Bounds on LiHe₂H⁶⁺ (line with spacings R, 2R/3 and R, R = 1.25 bohr) carried over from other molecules

Two electrons move in the continuum around fixed nuclei: Li, H, He(1) and He(2) lie on a line in that order, with spacings R, 2R/3 and R, where R = 1.25. In atomic units Ĥ = h₁ + h₂ + 1/r₁₂, with h = −∇²/2 − 3/r_Li − 1/r_H − 2/r_He(1) − 2/r_He(2). Energies omit the nuclear repulsion, 2/0.8333 + 3/1.25 + 4/1.25 + 2/2.0833 + 6/2.0833 + 6/3.3333 ≈ 13.640. The point group is C∞v, of whose rotations about the z axis only multiples of 45° are used to sort the states. How well do certified results for other charges and sizes bound the energy E of its lowest singlet and triplet, with no new integral?

Bounds are rounded outwards (lower ones down, upper ones up), with L/κ and its weighted sum rounded down. Percentages come from the printed numbers.

Let another molecule have the certified lower bound L, and fit on some of these centres when enlarged κ times. Scaling gives κT − ΣZ/r + 1/r₁₂ ≥ L/κ with its charges Z, where T is the kinetic energy. From a library of solved molecules of comparable charge and size, a linear program picks some, with weights w that use no more repulsion than Ĥ has (Σw ≤ 1), and leave a share t = 1 − Σwκ ≥ 0 of T. If charges totalling z are still missing, they and tT are bounded like a hydrogenic atom, which costs z²/t for singlets and 5z²/(8t) for triplets. Then E is at least Σ wL/κ less that cost. Each row names a molecule, its charges and the centres that it is put on, and κ is the first two centres' distance here over that in the molecule (rounded up if irrational).

singlets of diatomics | L | κ | Z at Li | Z at H | Z at He(1) | Z at He(2) | L/κ | w
Li₂⁴⁺ (3, 3) on Li, He(1) | −10.670 | 2.083333/3 ≈ 25/36 | 3 | 0 | 3 | 0 | −15.365 | 0.52
B₂⁸⁺ (5, 5) on Li, He(1) | −29.508 | 2.083333/2 ≈ 25/24 | 5 | 0 | 5 | 0 | −28.328 | 0.088
B₂⁸⁺ (5, 5) on Li, He(2) | −29.508 | 3.333333/2 ≈ 5/3 | 5 | 0 | 0 | 5 | −17.705 | 0.2
B₂⁸⁺ (5, 5) on H, He(2) | −29.508 | 2.083333/2 ≈ 25/24 | 0 | 5 | 0 | 5 | −28.328 | 0.152
C₂¹⁰⁺ (6, 6) on H, He(2) | −43.354 | 2.083333/1.5 ≈ 25/18 | 0 | 6 | 0 | 6 | −31.215 | 0.04
weighted sum |  | 1 | 3 | 1 | 2 | 2 | −19.5782 | 1

No charge is missing, so E ≥ −19.5782.

singlets of up to three centres | L | κ | Z at Li | Z at H | Z at He(1) | Z at He(2) | L/κ | w
BeLiH⁶⁺ (1, 3, 4) on H, He(1), He(2) | −18.622 | 0.833333/1 ≈ 5/6 | 0 | 1 | 3 | 4 | −22.347 | 1/6
BeLiH⁶⁺ (3, 1, 4) on He(1), H, Li | −17.419 | 0.833333/1 ≈ 5/6 | 4 | 1 | 3 | 0 | −20.903 | 1/6
Li₂He⁶⁺ (3, 2, 3) on He(1), H, Li | −14.731 | 0.833333/1 ≈ 5/6 | 3 | 2 | 3 | 0 | −17.678 | 1/3
Be₂⁶⁺ (4, 4) on Li, He(2) | −18.805 | 3.333333/2.5 ≈ 4/3 | 4 | 0 | 0 | 4 | −14.104 | 1/3
weighted sum |  | 1 | 3 | 1 | 2 | 2 | −17.8024 | 1

No charge is missing, so E ≥ −17.8024.

singlets of up to four centres | L | κ | Z at Li | Z at H | Z at He(1) | Z at He(2) | L/κ | w
Li₂H₂⁶⁺ (3, 1, 1, 3) on Li, H, He(1), He(2) | −13.142 | 1.25/1.25 = 1 | 3 | 1 | 1 | 3 | −13.142 | 0.5
Li₂H₂⁶⁺ (3, 1, 3, 1) on Li, H, He(1), He(2) | −14.659 | 1.25/1.25 = 1 | 3 | 1 | 3 | 1 | −14.659 | 0.5
weighted sum |  | 1 | 3 | 1 | 2 | 2 | −13.9005 | 1

No charge is missing, so E ≥ −13.9005. From above, the library's best singlet trial function for this shape, that of LiHeH₂⁵⁺ (3, 1, 2, 1) on Li, H, He(1), He(2), with κ = 1, has T ≤ 6.408, 1/r₁₂ ≤ 0.990 and Σ1/r ≥ 4.196 at Li, 2.165 at H, 1.812 at He(1) and 0.825 at He(2), so E ≤ 6.408 + (0.990 − 3·4.196 − 2.165 − 2·1.812 − 2·0.825) ≤ −12.629.

triplets of diatomics | L | κ | Z at Li | Z at H | Z at He(1) | Z at He(2) | L/κ | w
Li₂⁴⁺ (3, 3) on Li, He(1) | −10.670 | 2.083333/3 ≈ 25/36 | 3 | 0 | 3 | 0 | −15.365 | 0.52
B₂⁸⁺ (5, 5) on Li, He(1) | −29.508 | 2.083333/2 ≈ 25/24 | 5 | 0 | 5 | 0 | −28.328 | 0.088
B₂⁸⁺ (5, 5) on Li, He(2) | −29.508 | 3.333333/2 ≈ 5/3 | 5 | 0 | 0 | 5 | −17.705 | 0.2
B₂⁸⁺ (5, 5) on H, He(2) | −29.508 | 2.083333/2 ≈ 25/24 | 0 | 5 | 0 | 5 | −28.328 | 0.152
C₂¹⁰⁺ (6, 6) on H, He(2) | −43.352 | 2.083333/1.5 ≈ 25/18 | 0 | 6 | 0 | 6 | −31.214 | 0.04
weighted sum |  | 1 | 3 | 1 | 2 | 2 | −19.5781 | 1

No charge is missing, so E ≥ −19.5781.

triplets of up to three centres | L | κ | Z at Li | Z at H | Z at He(1) | Z at He(2) | L/κ | w
Li₂He⁶⁺ (2, 3, 3) on H, He(1), He(2) | −15.203 | 0.833333/1 ≈ 5/6 | 0 | 2 | 3 | 3 | −18.244 | 2/9
BeLiH⁶⁺ (3, 1, 4) on He(1), H, Li | −16.636 | 0.833333/1 ≈ 5/6 | 4 | 1 | 3 | 0 | −19.964 | 1/3
Li₂He⁶⁺ (3, 2, 3) on He(1), H, Li | −14.622 | 0.833333/1 ≈ 5/6 | 3 | 2 | 3 | 0 | −17.547 | 1/9
Be₂⁶⁺ (4, 4) on Li, He(2) | −18.805 | 3.333333/2.5 ≈ 4/3 | 4 | 0 | 0 | 4 | −14.104 | 1/3
weighted sum |  | 1 | 3 | 1 | 2 | 2 | −17.3599 | 1

No charge is missing, so E ≥ −17.3599.

triplets of up to four centres | L | κ | Z at Li | Z at H | Z at He(1) | Z at He(2) | L/κ | w
LiHeH⁴⁺ (2, 1, 3) on He(1), H, Li | −9.212 | 0.833333/1.25 ≈ 2/3 | 3 | 1 | 2 | 0 | −13.818 | 0.2
LiH₃⁴⁺ (3, 1, 1, 1) on Li, H, He(1), He(2) | −8.757 | 1.25/1.5 = 5/6 | 3 | 1 | 1 | 1 | −10.509 | 0.2
Li₂H₂⁶⁺ (3, 1, 1, 3) on Li, H, He(1), He(2) | −13.142 | 1.25/1.25 = 1 | 3 | 1 | 1 | 3 | −13.142 | 0.2
Li₃H⁸⁺ (3, 3, 1, 3) on He(2), He(1), H, Li | −19.060 | 1.25/1 = 1.25 | 3 | 1 | 3 | 3 | −15.248 | 0.4
weighted sum |  | 1 | 3 | 1 | 2 | 2 | −13.5930 | 1

No charge is missing, so E ≥ −13.5930. From above, the library's best triplet trial function for this shape, that of LiHeH₂⁵⁺ (3, 1, 2, 1) on Li, H, He(1), He(2), with κ = 1, has T ≤ 6.893, 1/r₁₂ ≤ 0.537 and Σ1/r ≥ 3.527 at Li, 2.190 at H, 2.576 at He(1) and 1.040 at He(2), so E ≤ 6.893 + (0.537 − 3·3.527 − 2.190 − 2·2.576 − 2·1.040) ≤ −12.573.

Solving this system directly shows the losses. In brackets is each bound's distance from the direct upper bound, relative to the ionization energy (the ion's ground energy, from a separate trial function, less this level's upper bound: −6.943 + 12.756 = 5.813 for ¹Σ⁺, −6.943 + 12.653 = 5.710 for ³Σ⁺):

spin | direct enclosure | direct, without electron repulsion | carried lower bounds | carried upper bound
singlet | [−12.757679, −12.756786] | −13.900 (20%) | −19.5782 (117%), −17.8024 (87%), −13.9005 (20%) | −12.629 (2.2%)
triplet | [−12.653230, −12.653062] | −13.168 (9.0%) | −19.5781 (121%), −17.3599 (82%), −13.5930 (16%) | −12.573 (1.4%)